Ground-state bootstrap of four planar rotors with antiferromagnetic coupling

The angles φⱼ have period 2π, and nⱼ = −i ∂/∂φⱼ has no cut-off. H = n₁² + n₂² + n₃² + n₄² + V, with
  V = cos φ₄ + 2 cos(φ₁ − φ₄) + 2 cos(φ₁ − φ₂) + 2 cos(φ₃ − φ₄).
Bound the ground energy E₀ on both sides.

Bounds are rounded outwards (lower ones down, upper ones up). Gaps and growth factors come from the printed numbers.

The ground state is invariant under (φ₁, φ₂, φ₃, φ₄) → (−φ₁, −φ₂, −φ₃, −φ₄). For an angle θ, write i[H, θ] = 2κm with [θ, m] = i, and V′ = i[m, V]. The stationarity of m sin tθ is the recursion 2κt⟨m cos tθ m⟩ = ⟨V′ sin tθ⟩ − ½κt³⟨cos tθ⟩. For instance, at t = 1:
  θ = φ₁ − φ₄: κ = 2, m = 0.5n₁ − 0.5n₄, V′ = 0.5 sin φ₄ − 2 sin(φ₁ − φ₄) − sin(φ₁ − φ₂) − sin(φ₃ − φ₄)
    ⟨m cos θ m⟩ = (−4 − ⟨cos φ₁⟩ − 4⟨cos(φ₁ − φ₄)⟩ − 2⟨cos(φ₁ − φ₃)⟩ − 2⟨cos(φ₂ − φ₄)⟩ + ⟨cos(φ₁ − 2φ₄)⟩ + 4⟨cos(2φ₁ − 2φ₄)⟩ + 2⟨cos(2φ₁ − φ₂ − φ₄)⟩ + 2⟨cos(φ₁ + φ₃ − 2φ₄)⟩)/16
  θ = φ₁ − φ₂: κ = 2, m = 0.5n₁ − 0.5n₂, V′ = −sin(φ₁ − φ₄) − 2 sin(φ₁ − φ₂)
    ⟨m cos θ m⟩ = −0.25 − 0.25⟨cos(φ₁ − φ₂)⟩ − 0.125⟨cos(φ₂ − φ₄)⟩ + 0.125⟨cos(2φ₁ − φ₂ − φ₄)⟩ + 0.25⟨cos(2φ₁ − 2φ₂)⟩
  θ = φ₃ − φ₄: κ = 2, m = 0.5n₃ − 0.5n₄, V′ = 0.5 sin φ₄ − sin(φ₁ − φ₄) − 2 sin(φ₃ − φ₄)
    ⟨m cos θ m⟩ = (−4 − ⟨cos φ₃⟩ − 2⟨cos(φ₁ − φ₃)⟩ − 4⟨cos(φ₃ − φ₄)⟩ + ⟨cos(φ₃ − 2φ₄)⟩ + 2⟨cos(φ₁ + φ₃ − 2φ₄)⟩ + 4⟨cos(2φ₃ − 2φ₄)⟩)/16

For a real periodic F, H is the local energy ε = (H exp F)/exp F plus a positive form in the operators ∂ⱼ − ∂ⱼF. Take
  F = −0.3 cos φ₄ − 0.4 cos(φ₁ − φ₄) − 0.5 cos(φ₁ − φ₂) − 0.5 cos(φ₃ − φ₄)
  ∂₁F = 0.4 sin(φ₁ − φ₄) + 0.5 sin(φ₁ − φ₂)
  ∂₂F = −0.5 sin(φ₁ − φ₂)
  ∂₃F = 0.5 sin(φ₃ − φ₄)
  ∂₄F = 0.3 sin φ₄ − 0.4 sin(φ₁ − φ₄) − 0.5 sin(φ₃ − φ₄)
  ε = −0.705 − 0.12 cos φ₁ − 0.15 cos φ₃ + 0.7 cos φ₄ + 1.2 cos(φ₁ − φ₄) − 0.2 cos(φ₁ − φ₃) + cos(φ₁ − φ₂) − 0.2 cos(φ₂ − φ₄) + cos(φ₃ − φ₄) + 0.045 cos 2φ₄ + 0.12 cos(φ₁ − 2φ₄) + 0.15 cos(φ₃ − 2φ₄) + 0.16 cos(2φ₁ − 2φ₄) + 0.2 cos(2φ₁ − φ₂ − φ₄) + 0.25 cos(2φ₁ − 2φ₂) + 0.2 cos(φ₁ + φ₃ − 2φ₄) + 0.25 cos(2φ₃ − 2φ₄)
A sum of squares proves ε ≥ −4.2, so E₀ ≥ −4.2.

At level L, an operator O combines products of up to L of V's exponentials, and of up to L − 1 with one nⱼ. Every state has ⟨O†O⟩ ≥ 0, and the ground state is stationary and has ⟨O†[H, O]⟩ ≥ 0 too. The least and greatest ⟨H⟩ that they allow bound E₀, by exactly checked semidefinite duals. The gap is from the lower bound to the best trial energy, relative to the energy gained from V, −E₀ ≈ 2.94.

L | operators | lower, from ⟨O†O⟩ alone | lower | upper | gap | seconds
1 | 13 | −3.54 | −3.37 | none | 0.15 | 0.08
2 | 77 | −3.015 | −2.971 | −0.29 | 0.011 | 28

Trial states give E₀ ≤ −2.53 (a product state) and E₀ ≤ −2.939 (all |nⱼ| ≤ 6). With constraints left out at level 2:

restriction | lower | distance from the best trial energy grows by
no exponential multiplies an nⱼ | −3.08 | ×4.4
no product of two exponentials | −3.05 | ×3.5
no new operator uses φ₁ − φ₄ | −3.07 | ×4.1

The constraints bound other means too. The last two columns are uncertified.

mean of | certified at level 2, with ⟨H⟩ ≤ the trial energy | an optimum of ⟨O†O⟩ ≥ 0 at level 1 | product state
cos(φ₁ − φ₂) | [−0.677, −0.600] | −0.67 | −0.56
cos(φ₁ − φ₄) | [−0.694, −0.639] | −0.69 | −0.66
cos(φ₃ − φ₄) | [−0.681, −0.610] | −0.67 | −0.59
cos φ₄ | [−0.748, −0.667] | −0.73 | −0.82

Second-order perturbation theory gives −3.500, which is provably too low. The harmonic approximation min V + ½Σω, with min V ≈ −7 and ω ≈ 0.64, 1.58, 2.91, 3.82, gives −2.525, which is provably too high.